Testing eight moments of four fermion modes

The c are fermion operators, and n = c†c. Does any state have these means?
  (a) ⟨n₁⟩ = 0.44, ⟨n₂⟩ = 0.16, ⟨n₃⟩ = 0.96, ⟨n₂n₃⟩ = 0.12, ⟨n₃n₄⟩ = 0.22, ⟨n₁c†₂c₃⟩ = 0.08, ⟨n₁c†₃c₄⟩ = 0.5, ⟨n₃c†₂c₄⟩ = 0.08
  (b) ⟨n₁⟩ = 0.32, ⟨n₂⟩ = 0.68, ⟨n₃⟩ = 0.68, ⟨n₂n₃⟩ = 0.36, ⟨n₃n₄⟩ = 0.16, ⟨n₁c†₂c₃⟩ = 0.16, ⟨n₁c†₃c₄⟩ = 0, ⟨n₃c†₂c₄⟩ = −0.24
  (c) ⟨n₁⟩ = 0.4, ⟨n₂⟩ = 0.9, ⟨n₃⟩ = 0.5, ⟨n₂n₃⟩ = 0.4, ⟨n₃n₄⟩ = 0.1, ⟨n₁c†₂c₃⟩ = 0, ⟨n₁c†₃c₄⟩ = 0.2, ⟨n₃c†₂c₄⟩ = −0.2
  (d) ⟨n₁⟩ = 0.44, ⟨n₂⟩ = 0.44, ⟨n₃⟩ = 0.56, ⟨n₂n₃⟩ = 0.36, ⟨n₃n₄⟩ = 0.16, ⟨n₁c†₂c₃⟩ = 0.04, ⟨n₁c†₃c₄⟩ = 0.12, ⟨n₃c†₂c₄⟩ = 0.24

(a) For A = x₁·n₁ + x₂·c†₂c₃ + x₃·c†₃c₂ + x₄·c†₄c₃ with real x, every state has ⟨A†A⟩ = xᵀMx ≥ 0 (the G condition). Here Mᵢⱼ is the real part of ⟨Oᵢ†Oⱼ⟩, for the operators O in A. The given means are real, so the adjoint of each operator has the same mean:
  M₁₁ = ⟨n₁⟩; M₁₂ = ⟨n₁c†₂c₃⟩; M₁₃ = ⟨n₁c†₂c₃⟩; M₁₄ = ⟨n₁c†₃c₄⟩
  M₂₂ = ⟨n₃⟩ − ⟨n₂n₃⟩; M₂₃ = 0; M₂₄ = −⟨n₃c†₂c₄⟩
  M₃₃ = ⟨n₂⟩ − ⟨n₂n₃⟩; M₃₄ = 0
  M₄₄ = ⟨n₃⟩ − ⟨n₃n₄⟩
With the given numbers, M = [[0.44, 0.08, 0.08, 0.5], [0.08, 0.84, 0, −0.08], [0.08, 0, 0.04, 0], [0.5, −0.08, 0, 0.74]]. No principal 2 × 2 minor is negative. Completing squares,
  50xᵀMx = 2(2x₁ + x₃)² + (1/14)(14x₁ + 4x₂ + 25x₄)² + (26/77)(11x₂ − 3x₄)² − (235/22)x₄².

The squared forms are independent, so a negative coefficient makes xᵀMx negative for some x, and no state has these means. For example, A = 2n₁ − 3c†₃c₂ − c†₄c₃ demands 4⟨n₁⟩ + 9⟨n₂⟩ + ⟨n₃⟩ − 9⟨n₂n₃⟩ − ⟨n₃n₄⟩ − 12⟨n₁c†₂c₃⟩ − 4⟨n₁c†₃c₄⟩ ≥ 0, but 4·0.44 + 9·0.16 + 0.96 − 9·0.12 − 0.22 − 12·0.08 − 4·0.5 = −0.1.

(b) With the given numbers, M = [[0.32, 0.16, 0.16, 0], [0.16, 0.32, 0, 0.24], [0.16, 0, 0.32, 0], [0, 0.24, 0, 0.52]]. Completing squares,
  25xᵀMx = 2(x₁ + 2x₃)² + (2/3)(3x₁ + 2x₂)² + (1/12)(8x₂ + 9x₄)² + (25/4)x₄².

No square has a negative coefficient, which proves nothing by itself. But the means are those of 2|1100⟩ + 2|1010⟩ + 3|0110⟩ + 2|0101⟩ + 2|0011⟩ (created in the order of the modes), of squared norm 25.

(c) With the given numbers, M = [[0.4, 0, 0, 0.2], [0, 0.1, 0, 0.2], [0, 0, 0.5, 0], [0.2, 0.2, 0, 0.4]]. Completing squares,
  10xᵀMx = 5x₃² + (x₂ + 2x₄)² + (2x₁ + x₄)² − x₄².

No state has these means: A = n₁ + 3c†₂c₃ − 2c†₄c₃ demands ⟨n₁⟩ + 13⟨n₃⟩ − 9⟨n₂n₃⟩ − 4⟨n₃n₄⟩ + 6⟨n₁c†₂c₃⟩ − 4⟨n₁c†₃c₄⟩ + 12⟨n₃c†₂c₄⟩ ≥ 0, but 0.4 + 13·0.5 − 9·0.4 − 4·0.1 − 4·0.2 + 12·(−0.2) = −0.3.

(d) With the given numbers, M = [[0.44, 0.04, 0.04, 0.12], [0.04, 0.2, 0, −0.24], [0.04, 0, 0.08, 0], [0.12, −0.24, 0, 0.4]]. Completing squares,
  25xᵀMx = (1/2)(x₁ + 2x₃)² + (1/5)(x₁ + 5x₂ − 6x₄)² + (7/10)(3x₁ + 2x₄)² + 4x₁².

The means pass, and are those of |1100⟩ + |1010⟩ + 3|1001⟩ + 3|0110⟩ + |0101⟩ − 2|0011⟩, of squared norm 25.